Sums of squares for the gap of a 6-state chain with a matrix-product ground state

On an infinite chain with the states |0⟩, |1⟩, |2⟩, |3⟩, |4⟩, |5⟩, Ω has amplitudes ⋯A(s₁)A(s₂)⋯, where
A(0) = [[0,1,0], [0,0,3], [0,0,0]]
A(1) = [[0,0,3], [0,0,0], [0,0,0]]
A(2) = [[0,0,0], [2,0,0], [0,1,0]]
A(3) = [[0,0,0], [1,0,0], [0,2,0]]
A(4) = [[0,1,0], [0,0,1], [0,0,0]]
A(5) = [[2,0,0], [0,2,0], [0,0,2]]
In H = Σhᵢ, each h projects 2 adjacent sites on the kernel of their density matrix in Ω. Bound the bulk gap Δ.

All bounds are rounded outwards (lower ones down, upper ones up). The percentage width comes from the printed bounds, as does the factor after “at least”, which is rounded down.

The entries of A(s₁)A(s₂) give the 2-site states that occur in Ω:
(1,1): 2|02⟩ + |03⟩ + 2|42⟩ + |43⟩ + 4|55⟩
(1,2): 2|05⟩ + 3|12⟩ + 6|13⟩ + 2|45⟩ + 2|50⟩ + 2|54⟩
(1,3): 3|00⟩ + |04⟩ + 6|15⟩ + 3|40⟩ + |44⟩ + 6|51⟩
(2,1): 4|25⟩ + 2|35⟩ + 4|52⟩ + 2|53⟩
(2,2): 3|02⟩ + 6|03⟩ + 2|20⟩ + 2|24⟩ + |30⟩ + |34⟩ + |42⟩ + 2|43⟩ + 4|55⟩
(2,3): 6|05⟩ + 6|21⟩ + 3|31⟩ + 2|45⟩ + 6|50⟩ + 2|54⟩
(3,1): 2|22⟩ + |23⟩ + 4|32⟩ + 2|33⟩
(3,2): 2|25⟩ + 4|35⟩ + 2|52⟩ + 4|53⟩
(3,3): 3|20⟩ + |24⟩ + 6|30⟩ + 2|34⟩ + 4|55⟩
They span 9 of 36 dimensions. Products of length 2 span all 3×3 matrices and 3 sites have exactly 9 zero-energy states. So on any longer stretch those differ only by their end indices, and Ω is the infinite chain's only one. The range of h, split into the parts P that it does not mix, is the orthogonal complement, spanned by these vectors:
P₁: |01⟩; |10⟩; |11⟩; |14⟩; |41⟩
P₂: |00⟩ − |40⟩; |04⟩ − |44⟩; |15⟩ − |51⟩; |00⟩ − |15⟩ + |40⟩; |00⟩ − 2|04⟩ − |44⟩
P₃: |02⟩ + |30⟩ − |34⟩ + |42⟩ − |55⟩; |03⟩ − |20⟩ − |24⟩ + |30⟩ − |34⟩ − |43⟩; |02⟩ − |20⟩ − |24⟩ + 2|34⟩ − |42⟩; |02⟩ − |20⟩ + |24⟩ + |34⟩ − 2|43⟩; 2|34⟩ + 2|42⟩ − |55⟩; 2|20⟩ − |30⟩ + |42⟩ − 2|43⟩
P₄: |05⟩ − |50⟩; |45⟩ − |54⟩; 2|12⟩ − |13⟩; |21⟩ − 2|31⟩; |13⟩ + |21⟩ − 2|45⟩ − |54⟩; 2|05⟩ − 2|21⟩ − 2|45⟩ + |50⟩ − |54⟩
P₅: |22⟩ − |33⟩; |22⟩ − |32⟩ + |33⟩; |22⟩ − 2|23⟩
P₆: |25⟩ − |52⟩
P₇: |35⟩ − |53⟩

The transfer map E(X) = ΣA(s)XA(s)ᵀ is [[4,2,9], [5,4,10], [0,5,4]] on X₁₁,X₂₂,X₃₃, [[4,4], [4,4]] on X₁₂,X₂₃ (likewise transposed) and 4 on X₁₃ (likewise transposed). From x²(x − 4)²(x − 8)²(x³ − 12x² − 12x − 49) = 0 its top eigenvalue is λ = 13.19, with left eigenvector L = diag(1, 1.838, 2.979) and right R = diag(1, 1.333, 0.7251). The next in modulus is 8, so the correlation length is 2.00.

One site has density matrix [[0.1801,0,0,0,0.0720,0], [0,0.0882,0,0,0,0], [0,0,0.1530,0.1570,0,0], [0,0,0.1570,0.2395,0,0], [0.0720,0,0,0,0.0360,0], [0,0,0,0,0,0.3032]]. A single mode Σₓe^(ikx)(Oₓ − ⟨O⟩)Ω is orthogonal to Ω, so Δ is at most its energy f/S, where f and S are the Fourier sums over all x of ⟨O₀†HOₓ⟩ and of the connected Cₓ = ⟨O₀†Oₓ⟩. Cₓ and S come from unrounded values. The 9 best distinct bounds from the |s⟩⟨t| (all of these have ⟨O⟩ = 0), with k the best multiple of π/2 or π/3 for each O:
O | C₀, C₁, C₂ | f | k | S | Δ ≤
|0⟩⟨1| | 0.0882, 0, 0.00608 | 0.07747 − 0.01562 cos k | 0 | 0.1191 | 0.520
|2⟩⟨4| | 0.0360, 0.00502, 0.00152 | 0.0406 − 0.00656 cos k | 0 | 0.0504 | 0.676
|2⟩⟨5| | 0.303, 0.0464, 0.0276 | 0.3605 − 0.06108 cos k | 0 | 0.5361 | 0.559
|3⟩⟨5| | 0.303, 0.0726, 0.0355 | 0.306 − 0.00527 cos k | 0 | 0.629 | 0.479
|5⟩⟨0| | 0.180, 0.0546, 0.0284 | 0.1618 − 0.004005 cos k | 0 | 0.4336 | 0.364
|5⟩⟨1| | 0.0882, 0.0267, 0.00811 | 0.07725 + 0.01581 cos k | 0 | 0.1649 | 0.565
|5⟩⟨2| | 0.153, 0.0464, 0.0276 | 0.1544 − 0.01090 cos k | 0 | 0.3859 | 0.372
|5⟩⟨3| | 0.239, 0.0726, 0.0355 | 0.249 + 0.00460 cos k | 0 | 0.565 | 0.449
|5⟩⟨4| | 0.0360, 0.0109, 0.00726 | 0.0331 − 0.00564 cos k | 0 | 0.0947 | 0.290
Optimizing a plane wave of one tensor B that replaces the A's on 1, 2 sites (45, 270 parameters, 0.2 s) gives Δ ≤ 0.0633, 0.0601 at k = 0.

Lower bounds. Let εₘ be the least nonzero level of m consecutive terms with open ends. Terms more than 1 apart commute, so their products are ≥ 0, and ‖h‖ ≤ 1. Squaring the block and adding its translates, as Knabe did, then gives Δ ≥ (mεₘ − 1)/(m − 1), which no length below makes positive. More flexibly, a semidefinite program makes Σᵢⱼhᵢhⱼ/(m − |i − j|) − γΣhᵢ/m + Y⊗1 − 1⊗Y ≥ 0 on the block, where Y acts on the excited states of m − 1 terms, within each class of strings that they connect. Over all translates Y cancels and only distant products are missing, so H² ≥ γH and Δ ≥ γ.
m | largest matrix | εₘ ≥ | unknowns in Y | γ | seconds
2 | 42 | 0.1339 | 70 | fails (≈ −0.40) | 0.1
3 | 224 | 0.1241 | 3092 | 0.0393 | 13

What mattered at m = 3. Each version of that inequality is limited by a worst block state (uncertified), whose products at distance 0, 1, … add up to about the best γ, in units of its energy. With Y = 0 it has 24.4, 51.2, 24.4% of its energy on successive terms, whereas Y forces equal shares.
version | % of its energy in the leading parts of h | products by distance | γ
Y = 0 | P₅: 84, P₆: 8, P₇: 8 | 1.000, −1.323, 0.027 | none
no products beyond distance 1 | P₃: 29, P₄: 23, P₂: 19, P₅: 11, the rest: 18 | 1.000, −1.087 | none
full | P₄: 28, P₅: 18, P₃: 18, P₂: 13, the rest: 23 | 1.0000, −0.9966, 0.0359 | 0.0393
The best trial state puts ≈0, <1, 19, 5, 54, 9, 13% of its energy in P₁, P₂, P₃, P₄, P₅, P₆, P₇.

So 0.0393 ≤ Δ ≤ 0.0601, a width of 35% of the upper bound. The level ε₃ exceeds Δ by a factor of at least 2.0. A ring of 5 sites has gap 0.0574 (uncertified).